Cutting a 12-site piece of the triangular lattice into fragments: lower bounds in the Hubbard model

The sites, with one orbital each, lie on a triangular grid:

     1
   2   3           4
 5   6   7   8   9
          10  11  12

The 19 nearest-neighbour bonds are 1–2–3, 5–6–7–8–9, 10–11–12, 1–3, 2–5, 2–6, 3–6, 3–7, 4–9, 7–10, 8–10, 8–11, 9–11 and 9–12. The Hamiltonian is H = −t Σ hᵢⱼ + U Σ nᵢ↑nᵢ↓, where hᵢⱼ = Σσ (c†ᵢσ cⱼσ + h.c.) hops along a bond. Here t = −1 and U = 3, so energies are in units of |t|.

We bound E₀, the lowest energy of this finite lattice model with 14 electrons, using interacting pieces of at most five sites.

Bounds are rounded outwards (lower ones down, upper ones up), unless marked “about”. Gaps and percentages come from the printed numbers.

From above, the best determinant found, which breaks spin symmetry with |n↑ − n↓| up to 0.78, gives −5.749 and a Lanczos vector of spin 0 over 627,264 determinants gives E₀ ≤ −6.867, with a hopping energy of −16.3. For a lower bound, put xᵢ = nᵢ − 1 and qᵢ = xᵢ²/2. Since Σxᵢ = 2, the on-site terms equal 3Σqᵢ + 3, and any multiple μ(Σxᵢ − 2) can be subtracted. If H is cut into pieces, E₀ is at least the sum of their lowest eigenvalues, each taken over all electron numbers N and spins S (Anderson's bound).

Start with the bonds. Each term is shared equally among those of the 19 pieces that contain it. Here μ = 3, which leaves a constant of 9. Like pieces share a row.

piece | how many | N, S | energy ≥
h₁₂ + (3/2)q₁ + (3/4)q₂ − (3/2)x₁ − (3/4)x₂ | 6 | 2, 0 | −1.593
h₂₃ + (3/4)(q₂ + q₃) − (3/4)(x₂ + x₃) | 9 | 2, 0 | −1.660
h₄₉ + 3q₄ + (3/4)q₉ − 3x₄ − (3/4)x₉ | 1 | 3, 1/2 | −2.085
h₇,₁₀ + (3/4)q₇ + q₁₀ − (3/4)x₇ − x₁₀ | 3 | 2, 0 | −1.620

So E₀ ≥ 9 − 6×1.593 − 9×1.660 − 2.085 − 3×1.620 = −22.443. The pieces' ground states disagree: ⟨q₉⟩ is 0.127 in {4, 9} but 0.204 in {9, 11} (the symmetry-averaged trial state has 0.172). Moving a little of a term to the piece where it contributes the higher energy raises the sum.

The next table tunes the shares, then adds a free-electron piece that spans the whole graph (its minimum is −Σ|one-electron levels|), and then lets overlapping pieces trade terms Sᵢ·Sⱼ, xᵢxⱼ and longer hops that cancel in the sum. Each entry has its own tuned μ. A piece that lies inside a larger one is dropped.

pieces | how many | sites in each | equal | tuned | free piece | trades | gap/hopping energy | seconds
bonds | 19 | 2 | −22.41 | −22.23 | −10.50 | −10.50 | 22% | 1.3
stars (a site and its neighbours) | 7 | 5 | −9.51 | −7.86 | −7.85 | −7.64 | 4.7% | 4.0
connected triples | 32 | 3 | −15.71 | −12.80 | −9.70 | −9.12 | 14% | 7.1
connected sets of four | 48 | 4 | −13.78 | −9.21 | −8.77 | −8.29 | 8.7% | 24

For the stars, the three steps remove 62%, 0.4% and 8% of the equal shares' gap. Without the free piece, the tuned bonds do worse than simply dropping U, which gives about −17.76.

Here is a whole certificate on the stars, with the shares from the column “tuned” rounded. Here μ = 0.44, which leaves a constant of 3.88. Copies are images under the symmetry (1↔5, 3↔6). A piece's slack is its mean in the symmetry-averaged trial state less its bound.

piece | copies | N, S | energy ≥ | slack
0.7(h₁₂ + h₂₅) + 0.45(h₁₃ + h₅₆) + 0.36(h₂₃ + h₂₆) + 0.54h₃₆ + 1.72(q₁ + q₅) + 2.12q₂ + 0.7(q₃ + q₆) − 0.27(x₁ + x₅) − 0.3x₂ − 0.07(x₃ + x₆) | 1 | 6, 1 | −2.107 | 0.116
0.3(h₁₂ + h₂₃) + 0.55h₁₃ + 0.34h₂₆ + 0.25h₃₆ + 0.44h₃₇ + 0.23h₆₇ + 1.28q₁ + 0.44q₂ + 1.88q₃ + 0.42q₆ + 0.33q₇ − 0.17x₁ − 0.07x₂ − 0.29x₃ − 0.04x₆ − 0.09x₇ | 2 | 5, 1/2 | −1.477 | 0.128
−0.04h₃₆ + 0.33(h₃₇ + h₆₇ + h₇₈) + 0.39h₇,₁₀ + 0.05h₈,₁₀ + 1.68q₇ + 0.1q₈ + 0.26q₁₀ − 0.04(x₃ + x₆) − 0.26x₇ + 0.01x₈ − 0.02x₁₀ | 1 | tie, 5 to 7 electrons | −1.006 | 0.219
h₄₉ + 0.44h₈₉ + 0.34h₈,₁₁ + 0.66h₉,₁₁ + 0.85h₉,₁₂ + 0.61h₁₁,₁₂ + 3q₄ + 2.87q₉ + 1.34q₁₁ + 2.18q₁₂ − 0.44x₄ − 0.01x₈ − 0.37x₉ − 0.1x₁₁ − 0.27x₁₂ | 1 | 6, 1 | −2.294 | 0.086
0.67h₇₈ + 0.61h₇,₁₀ + 0.34h₈₉ + 0.74h₈,₁₀ + 0.46h₈,₁₁ + 0.12h₉,₁₁ + 0.72h₁₀,₁₁ + 0.66q₇ + 2.49q₈ − 0.03q₉ + 2.4q₁₀ + 0.37q₁₁ − 0.27x₈ − 0.09x₉ − 0.2x₁₀ − 0.05x₁₁ | 1 | 6, 0 | −2.282 | 0.246
0.22(h₈₉ + h₉,₁₁) + 0.21h₈,₁₀ + 0.2h₈,₁₁ + 0.15h₉,₁₂ + 0.28h₁₀,₁₁ + 0.39h₁₁,₁₂ + 0.41q₈ + 0.16q₉ + 0.34q₁₀ + 1.29q₁₁ + 0.82q₁₂ − 0.17(x₈ + x₁₂) + 0.02x₉ − 0.22x₁₀ − 0.29x₁₁ | 1 | 6, 1 | −1.110 | 0.083

So E₀ ≥ 3.88 − 2.107 − 2×1.477 − 1.006 − 2.294 − 2.282 − 1.110 = −7.873. The slacks of all copies add up to 1.006, which is this certificate's gap, and 25% of that lies in the piece on {1, 2, 3, 6, 7} and its image. The best entry in the table of all the cuts gives −7.64 ≤ E₀ ≤ −6.867.